A sum of squares for the transverse-field Ising model on a tree of six sites

Each site has a spin ½ with Pauli matrices X, Y, Z, and a string is a product of these. Enclose the lowest eigenvalue E₀ of
  (a) H = Z₁Z₂ + 4Z₂Z₃ + 3Z₃Z₄ + 4Z₃Z₅ + Z₅Z₆ − 4X₁ − 2X₂ − X₃ − 2X₄ − 2X₅ − 4X₆
  (b) H = −Z₁Z₂ − Z₂Z₃ + Z₃Z₄ − Z₃Z₅ − Z₅Z₆ − 2X₁ − 2X₂ − X₃ − 2X₄ − 2X₅ − 2X₆

Bounds are rounded outwards (lower ones down, upper ones up). Unless stated otherwise, percentages come from the rounded numbers as printed.

(a) Giving each term its own lowest eigenvalue, E₀ ≥ −28. The aim is to write the energy as a constant plus squares A†A, whose means cannot be negative. H is unchanged by the site permutation (1 6)(2 5). Average the ground state over the group that this generates, and write ≃ between operators that then have equal means. Then H ≃ 2Z₁Z₂ + 8Z₂Z₃ + 3Z₃Z₄ − 8X₁ − 4X₂ − X₃ − 2X₄. In A†A, two strings with real coefficients leave a cross term only if they commute, and a relative factor i reverses that. Take
  A₁ = 2X₃ − X₅ − 2iZ₂Y₃
    A₁†A₁ = 9 − 4X₃X₅ + 8Z₂Z₃ ≃ 9 − 4X₂X₃ + 8Z₂Z₃
  A₂ = 4 − 4X₆ + iZ₅Y₆
    A₂†A₂ = 33 − 32X₆ + 8Z₅Z₆ ≃ 33 − 32X₁ + 8Z₁Z₂
  A₃ = 8 + 7Z₂Z₃ − 4X₂ − X₃
    A₃² = 130 + 112Z₂Z₃ − 64X₂ − 16X₃ + 8X₂X₃
  A₄ = 3Z₃ + 4Z₄ − 2iY₄
    A₄†A₄ = 29 + 24Z₃Z₄ − 16X₄
Let W = 2A₁†A₁ + 4A₂†A₂ + A₃² + 2A₄†A₄, and compare it with the energy term by term:
operator | coefficient in W | in 16H
Z₁Z₂ | 4·8 = 32 | 32
Z₂Z₃ | 2·8 + 112 = 128 | 128
Z₃Z₄ | 2·24 = 48 | 48
X₁ | 4·(−32) = −128 | −128
X₂ | −64 | −64
X₃ | −16 | −16
X₄ | 2·(−16) = −32 | −32
X₂X₃ | 2·(−4) + 8 = 0 | 0
1 | 2·9 + 4·33 + 130 + 2·29 = 338 | 0
So 16H ≃ W − 338. As ⟨W⟩ ≥ 0, E₀ ≥ −169/8 = −21.125.

For an upper bound, take these blocks side by side (unnormalized, with Z = 1 on ↑):
  4|↑⟩ + 3|↓⟩ on site 1, with ⟨X₁⟩ = 24/25, ⟨Z₁⟩ = 7/25
  |↑↑⟩ + 4|↓↑⟩ on sites 2 and 3, with ⟨X₂⟩ = 8/17, ⟨Z₂⟩ = ⟨Z₂Z₃⟩ = −15/17, ⟨X₃⟩ = 0, ⟨Z₃⟩ = 1
  |↑⟩ + 3|↓⟩ on site 4, with ⟨X₄⟩ = 3/5, ⟨Z₄⟩ = −4/5
  |↑↑⟩ + |↑↓⟩ + 5|↓↑⟩ + 4|↓↓⟩ on sites 5 and 6, with ⟨X₅⟩ = 18/43, ⟨Z₅⟩ = −39/43, ⟨X₆⟩ = 42/43, ⟨Z₅Z₆⟩ = −9/43
A term's mean is the product of its parts' means in the blocks. This gives ⟨H⟩ = (7/25)·(−15/17) + 4·(−15/17) + 3·(−4/5) + 4·(−39/43) − 9/43 − 4·(24/25) − 2·(8/17) − 2·(3/5) − 2·(18/43) − 4·(42/43) ≤ −20.7390.

Hence −21.125 ≤ E₀ ≤ −20.7390, a gap of 1.9% of the trial energy's depth below the spectrum's mean (at 0). Numerically (uncertified) E₀ ≈ −20.9331, so the upper bound has 50% of the slack. Of the unrounded lower bound's slack in the ground state, in shares rounded to add up, the squares in turn hold 52%, 9%, 21%, 18%.

(b) Term by term, E₀ ≥ −16. Average as before. Then H ≃ −2Z₁Z₂ − 2Z₂Z₃ + Z₃Z₄ − 4X₁ − 4X₂ − X₃ − 2X₄. Take
  A₁ = 4 − 4X₃ − iZ₂Y₃ + iZ₃Y₄ − iY₃Z₅
    A₁†A₁ = 35 − 32X₃ − 8Z₂Z₃ − 8Y₃Y₄ − 8Z₃Z₅ + 2Z₂Z₅ ≃ 35 − 32X₃ − 16Z₂Z₃ − 8Y₃Y₄ + 2Z₂Z₅
  A₂ = 9 − 2Z₁Z₂ − 3Z₂Z₃ − 8X₂
    A₂² = 158 − 36Z₁Z₂ − 54Z₂Z₃ − 144X₂ + 12Z₁Z₃
  A₃ = 12 − 3Z₁Z₂ − 12X₁ − Z₁Z₃
    A₃² = 298 − 72Z₁Z₂ − 288X₁ − 24Z₁Z₃ + 6Z₂Z₃
  A₄ = 4Z₃ + 9Z₄ − iY₃ − 8iY₄
    A₄†A₄ = 162 + 72Z₃Z₄ − 8X₃ − 144X₄ + 16Y₃Y₄
Let W = 2A₁†A₁ + 2A₂² + A₃² + A₄†A₄:
operator | in W | in 72H
Z₁Z₂ | 2·(−36) − 72 = −144 | −144
Z₂Z₃ | 2·(−16) + 2·(−54) + 6 = −134 | −144
Z₃Z₄ | 72 | 72
X₁ | −288 | −288
X₂ | 2·(−144) = −288 | −288
X₃ | 2·(−32) − 8 = −72 | −72
X₄ | −144 | −144
Y₃Y₄ | 2·(−8) + 16 = 0 | 0
Z₂Z₅ | 2·2 = 4 | 0
Z₁Z₃ | 2·12 − 24 = 0 | 0
1 | 2·35 + 2·158 + 298 + 162 = 846 | 0
So 72H ≃ W − 846 − 10Z₂Z₃ − 4Z₂Z₅. As ⟨W⟩ ≥ 0 and no string's mean exceeds 1 in size, E₀ ≥ (−846 − 10 − 4)/72 = −215/18 ≥ −11.9445.

For an upper bound, start from the state with X₁ = X₂ = X₃ = X₄ = X₅ = X₆ = 1. With c = cos θ and s = sin θ, U = exp(iθG/2) has U†PU = cP + i·sPG if P anticommutes with G. Apply U in turn for
  G = Y₂Z₃, c₁ = 24/25, s₁ = 7/25
  G = Z₃Y₅, c₂ = 24/25, s₂ = 7/25
  G = Z₃Y₄, c₃ = 24/25, s₃ = −7/25
  G = Z₅Y₆, c₄ = 24/25, s₄ = 7/25
Only products of the fixed strings have nonzero means in the starting state, so ⟨Z₁Z₂⟩ = 0, ⟨Z₂Z₃⟩ = s₁ = 7/25, ⟨Z₃Z₄⟩ = s₃ = −7/25, ⟨Z₃Z₅⟩ = s₂ = 7/25, ⟨Z₅Z₆⟩ = s₄ = 7/25, ⟨X₁⟩ = 1, ⟨X₂⟩ = c₁ = 24/25, ⟨X₃⟩ = c₁c₂c₃ = 13824/15625, ⟨X₄⟩ = c₃ = 24/25, ⟨X₅⟩ = c₂c₄ = 576/625, ⟨X₆⟩ = c₄ = 24/25. This gives ⟨H⟩ = −7/25 − 7/25 − 7/25 − 7/25 − 2 − 2·(24/25) − 13824/15625 − 2·(24/25) − 2·(576/625) − 2·(24/25) ≤ −11.6079.

Hence −11.9445 ≤ E₀ ≤ −11.6079, a gap of 2.9% of the trial energy's depth below the spectrum's mean (at 0). Numerically E₀ ≈ −11.7613, so the lower bound has 54% of the slack. The squares hold 12%, 9%, 3%, 1%, and the leftover terms 75%.